Closed-walk bounds for the Kitaev model on a partly bond-decorated martini lattice, K = (1, 1)

Spins 1/2, with their three Pauli matrices Γ, sit on the infinite martini lattice with an extra site on each bond of one kind. Its 2D cell has seven sites (A1 to A3, B, C1 to C3), and B(0,−1) is B shifted by (0,−1) cells. Each cell's nine bonds form two symmetry classes:
class 1, K₁ = 1: A1–C1, A1–C2, A2–C1, A2–C3, A3–C2, A3–C3 (making hexagons)
class 2, K₂ = 1: A1–B(0,−1), A2–B, A3–B(−1,0) (original bonds, making three-arm stars)
A site uses a different Γ for each of its bonds in H = Σ K ΓᵢΓⱼ. Bound the ground-state energy per site, e, without assuming a flux sector.

Bounds are rounded outwards (lower ones down, upper ones up), and any percentage after “over” down. Gaps come from the printed bounds.

Kitaev's mapping turns H into free Majorana fermions with conserved bond signs uᵢⱼ = −uⱼᵢ = ±1. For the best signs, e = −⟨|ε|⟩/2, averaged over the eigenvalues ε of Mᵢⱼ = iKuᵢⱼ. Row sums show |ε| ≤ 3. The moments μₙ = ⟨εⁿ⟩ count closed walks, and odd loops cancel against their reverses. Let w₁ be the mean product of iu around these loops, from −1 (π flux) to 1:
w₁: A1–C1–A2–C3–A3–C2, one hexagon a cell
With ΣK² = 3 at A1, 3 at B and 2 at C1,
  μ₂ = 18/7
  μ₄ = 78/7
  μ₆ = 390/7 + (12/7)w₁
  μ₈ = 2094/7 + (144/7)w₁
  μ₁₀ = 1674 + 180w₁

Per cell, M maps the amplitudes of four B and C sites onto only three A sites, so 1/7 of the modes are zero in every sector. Leaving those out makes μ₀ = 6/7. Cauchy–Schwarz gives e ≥ −√(μ₀μ₂)/2 ≥ −0.7424. An even polynomial that touches t = |ε| from above at 3/2 and 5/2 uses more:
  17775 + 15244t² − 1328t⁴ + 64t⁶ − 30720t = (2t − 3)²(2t − 5)²(79 + 32t + 4t²) ≥ 0.
Averaging gives 30720⟨|ε|⟩ ≤ 302418/7 + (768/7)w₁, which is at most 303186/7, at w₁ = 1. So e ≥ −50531/71680 > −0.7050.

For a trial sector, take u = 1 along each bond as listed, but −1 on A2–B, repeated by (1,0) and (1,−2). Then w₁ = 1, and this sector has μ₄ = 78/7 and μ₆ = 402/7. Hölder's inequality gives e ≤ −√(μ₂³/μ₄)/2 ≤ −0.6176, and polynomials under |ε| of degree 8, 12, 16, 20 and 60 give −0.6825, −0.6970, −0.6988, −0.6992 and −0.6992. An uncertified band sum is −0.6993.

Any even polynomial above |ε| on [0, 3] bounds e from below once every loop is given its worst flux. A linear program picks one of each degree, and Sturm's theorem checks it. The last two columns describe the uncertified optimum, and like the gap they use the loop relations.
degree | loop types | e ≥ | with loop relations | relative gap to −0.6992 | touches at t | w₁
2 | 0 | −0.7424 | −0.7424 | 6.2% | 1.7 | –
4 | 0 | −0.7178 | −0.7178 | 2.7% | 1.5, 3.0 | –
6 | 1 | −0.7022 | −0.7022 | 0.43% | 1.2, 2.4 | 1
8 | 1 | −0.7008 | −0.7008 | 0.23% | 1.2, 2.3, 3.0 | 1
10 | 1 | −0.6996 | −0.6996 | 0.057% | 1.1, 1.9, 2.5 | 1
12 | 2 | −0.6995 | −0.6995 | 0.043% | 1.1, 1.9, 2.5, 3.0 | 1
14 | 3 | −0.6994 | −0.6994 | 0.029% | 1.0, 1.6, 2.1, 2.5 | 1
16 | 5 | −0.6994 | −0.6994 | 0.029% | 1.0, 1.5, 2.1, 2.5, 3.0 | 1
18 | 6 | −0.6994 | −0.6993 | 0.014% | 1.0, 1.4, 1.9, 2.2, 2.5 | 1
20 | 8 | −0.6994 | −0.6993 | 0.014% | 1.0, 1.3, 1.4, 1.9, 2.2, 2.5, 3.0 | 1
The 43 loop relations at degree 20 are the linear inequalities that follow when two loops' signs fix that of a third.

The best lower bound is the table's entry for degree 18 with loop relations, from a separate polynomial that isn't printed. So −0.6993 ≤ e ≤ −0.6992. At degree 20 with the loop relations, w₁ ≤ 0.97 would force e ≥ −0.6991, so over 98% of those hexagons have zero flux.